Slowest relaxation of a stirred mixture of 4 species

N particles react by
2A ⇌ 2B, k = 2 forward, 2 back
A + B ⇌ 2B, k = 1 forward, 1 back
A + D ⇌ B + D, k = 1 forward, 1 back
A + D ⇌ 2C, k = 4 forward, 1 back
B + D ⇌ 2C, k = 4 forward, 1 back
at rates k·nn′/N, or k·n(n − 1)/N for like reactants. Bound the master equation's least nonzero decay rate Δ, over all compositions, as N → ∞.

All bounds are rounded outwards (lower ones down, upper ones up).

Write dp/dt = −Hp/N. Detailed balance holds at A:B:C:D = 1:1:2:1, so H is similar to a sum of positive terms hᵢⱼ, one for each pair of particles. It conserves n(C) + 2n(D). Two particles: H = [[4,0,−4], [0,1,−2], [−4,−1,6]] on AA,AB,BB; H = [[5,−1,−2], [−1,5,−2], [−4,−4,4]] on AD,BD,CC; and H = 0 on any other pair. So a pair term has norm at most 9.275.

Upper bounds. The fractions obey a′ = −4a² − ab − 5ad + 5b² + bd + c², b′ = 4a² + ab + ad − 5b² − 5bd + c², c′ = 8ad + 8bd − 4c², d′ = −4ad − 4bd + 2c². Near an equilibrium, linear observables are eigenfunctions up to an error of order 1/√N, so each nonzero eigenvalue x of the linearized dynamics is at least Δ. Among the species present, its matrix is minus the Jacobian. For absent species it is instead minus the rate matrix of one such particle in that background, which counts as lost when a reaction leaves two of them. A search for equilibria with low x gave these examples. By composition A:B:C:D,
0:0:0:1 has [[5,−1,0,0], [−1,5,0,0], [0,0,0,0], [0,0,0,0]], x²(x − 4)(x − 6) = 0, so Δ ≤ 4.
1:1:0:0 has [[9,−9,0,0], [−9,9,0,0], [0,0,0,0], [0,0,0,8]]/2, x²(x − 4)(x − 9) = 0, so Δ ≤ 4.
1:1:4:4 has [[29,−13,−8,4], [−13,29,−8,4], [−32,−32,32,−16], [16,16,−16,8]]/10, x²(5x − 21)(5x − 28) = 0, so Δ ≤ 21/5.
1:1:2:1 has [[14,−10,−4,4], [−10,14,−4,4], [−8,−8,16,−16], [4,4,−8,8]]/5, x²(5x − 24)(5x − 28) = 0, so Δ ≤ 24/5.

Lower bounds. H² sums products of pair terms that coincide (≥ 0), share one particle (T) or are disjoint (R ≥ 0). If T + tR ≥ κH for n particles and some fixed t, averaging over the n-subsets of N particles gives T + tR(n − 3)/(N − 3) ≥ κH(N − 2)/(n − 2). For large N the left side is at most H², so Δ ≥ κ/(n − 2). For n = 3, κ is the least generalized eigenvalue away from the zero mode. On the classes of connected states on which H acts:
AAA,AAB,ABB,BBB: H = [[12,0,−4,0], [0,6,−2,−12], [−12,−2,8,−6], [0,−4,−2,18]], T = [[96,0,−40,24], [0,50,2,−156], [−120,2,68,−90], [24,−52,−30,222]], 5κ³ − 122κ² + 881κ − 1792 = 0, κ = 3.447
AAC,ABC,BBC: H = [[4,0,−4], [0,1,−2], [−4,−1,6]], T = [[0,0,0], [0,0,0], [0,0,0]], κ² = 0, κ = 0
AAD,ABD,ACC,BBD,BCC: H = [[14,−1,−2,−4,0], [−2,11,−2,−4,−2], [−8,−4,4,0,0], [−4,−2,0,16,−2], [0,−4,0,−8,4]], T = [[130,−11,−18,−76,10], [−22,76,−10,−66,−6], [−72,−20,8,48,8], [−76,−33,12,174,−20], [40,−12,8,−80,8]], (κ − 4)(26κ³ − 405κ² − 21κ + 13068) = 0, κ = −4.966
ACD,BCD,CCC: H = [[5,−1,−6], [−1,5,−6], [−4,−4,12]], T = [[16,16,−48], [16,16,−48], [−32,−32,96]], κ(κ − 8) = 0, κ = 0
ADD,BDD,CCD: H = [[10,−2,−2], [−2,10,−2], [−8,−8,4]], T = [[52,−20,−8], [−20,52,−8], [−32,−32,16]], (κ − 4)(κ − 6) = 0, κ = 4
That proves nothing.
For n = 4, t = 1, κ is the least generalized eigenvalue away from the zero mode. On the worst classes of connected states on which H acts:
AAAC,AABC,ABBC,BBBC: H = [[12,0,−4,0], [0,6,−2,−12], [−12,−2,8,−6], [0,−4,−2,18]], T + R = [[96,0,−40,24], [0,50,2,−156], [−120,2,68,−90], [24,−52,−30,222]], 5κ³ − 122κ² + 881κ − 1792 = 0, κ = 3.447
AAAD,AABD,AACC,ABBD,ABCC,BBBD,BBCC: H = [[27,−1,−2,−4,0,0,0], [−3,21,−2,−4,−2,−12,0], [−12,−4,8,0,0,0,−4], [−12,−4,0,23,−2,−9,−2], [0,−8,0,−8,5,0,−2], [0,−4,0,−3,0,33,−2], [0,0,−4,−4,−1,−12,10]], T + R = [[606,−30,−52,−156,10,48,16], [−90,392,−36,−102,−28,−492,44], [−312,−72,48,80,8,96,−32], [−468,−102,40,482,−30,−384,−28], [120,−112,16,−120,24,192,0], [48,−164,16,−128,16,924,−64], [96,88,−32,−56,0,−384,64]], κ = −0.7326
AACD,ABCD,ACCC,BBCD,BCCC: H = [[14,−1,−6,−4,0], [−2,11,−6,−4,−6], [−8,−4,12,0,0], [−4,−2,0,16,−6], [0,−4,0,−8,12]], T + R = [[162,5,−102,−76,30], [10,108,−78,−34,−66], [−136,−52,120,48,24], [−76,−17,36,206,−108], [40,−44,24,−144,120]], (κ − 12)(26κ³ − 613κ² + 3219κ + 756) = 0, κ = −0.2251
AADD,ABDD,ACCD,BBDD,BCCD,CCCC: H = [[24,−2,−2,−4,0,0], [−4,21,−2,−6,−2,0], [−16,−8,9,0,−1,−12], [−4,−3,0,26,−2,0], [0,−8,−1,−16,9,−12], [0,0,−4,0,−4,24]], T + R = [[464,−62,−46,−148,14,24], [−124,360,−34,−212,−30,48], [−368,−136,112,128,48,−288], [−148,−106,16,552,−48,24], [112,−120,48,−384,112,−288], [64,64,−96,64,−96,480]], (κ² − 32κ + 224)(209κ³ − 9428κ² + 113934κ − 181728) = 0, κ = 1.873
ACDD,BCDD,CCCD: H = [[10,−2,−6], [−2,10,−6], [−8,−8,12]], T + R = [[84,12,−72], [12,84,−72], [−96,−96,144]], (κ − 6)(κ − 12) = 0, κ = 6
That proves nothing.

Lower bounds on Δ as n grows. Knabe's version uses only the n-particle gap ε and the pair term's norm, and the other columns are κ/(n − 2):
n | largest matrix | gap ε of H ≥ | Knabe (ε − 9.275)/(n − 2) | t = 0 | t = 1 | t = 100 | seconds
3 | 5 | 1.725 | none | fails (≈ −5.0) | fails (≈ −5.0) | fails (≈ −5.0) | 0.02
4 | 7 | 5.143 | none | fails (≈ −1.7) | fails (≈ −0.37) | fails (≈ −0.11) | 0.03
5 | 9 | 8.77 | none | fails (≈ −0.031) | 1.43 | 3.80 | 0.06
7 | 15 | 20.77 | 2.299 | 0.852 | 2.68 | 3.947 | 0.1
10 | 26 | 33.49 | 3.02 | 1.45 | 3.28 | 4 | 0.2
15 | 51 | 54.6 | 3.48 | 1.84 | 3.63 | 4 | 0.5
25 | 126 | 96.49 | 3.79 | 2.08 | 3.88 | 4 | 5

So Δ = 4 exactly. A worst state (uncertified) at n = 25, t = 100 has mean composition 48:48:<1:4%, against 50:50:0:0% for the nearest tied best equilibrium above.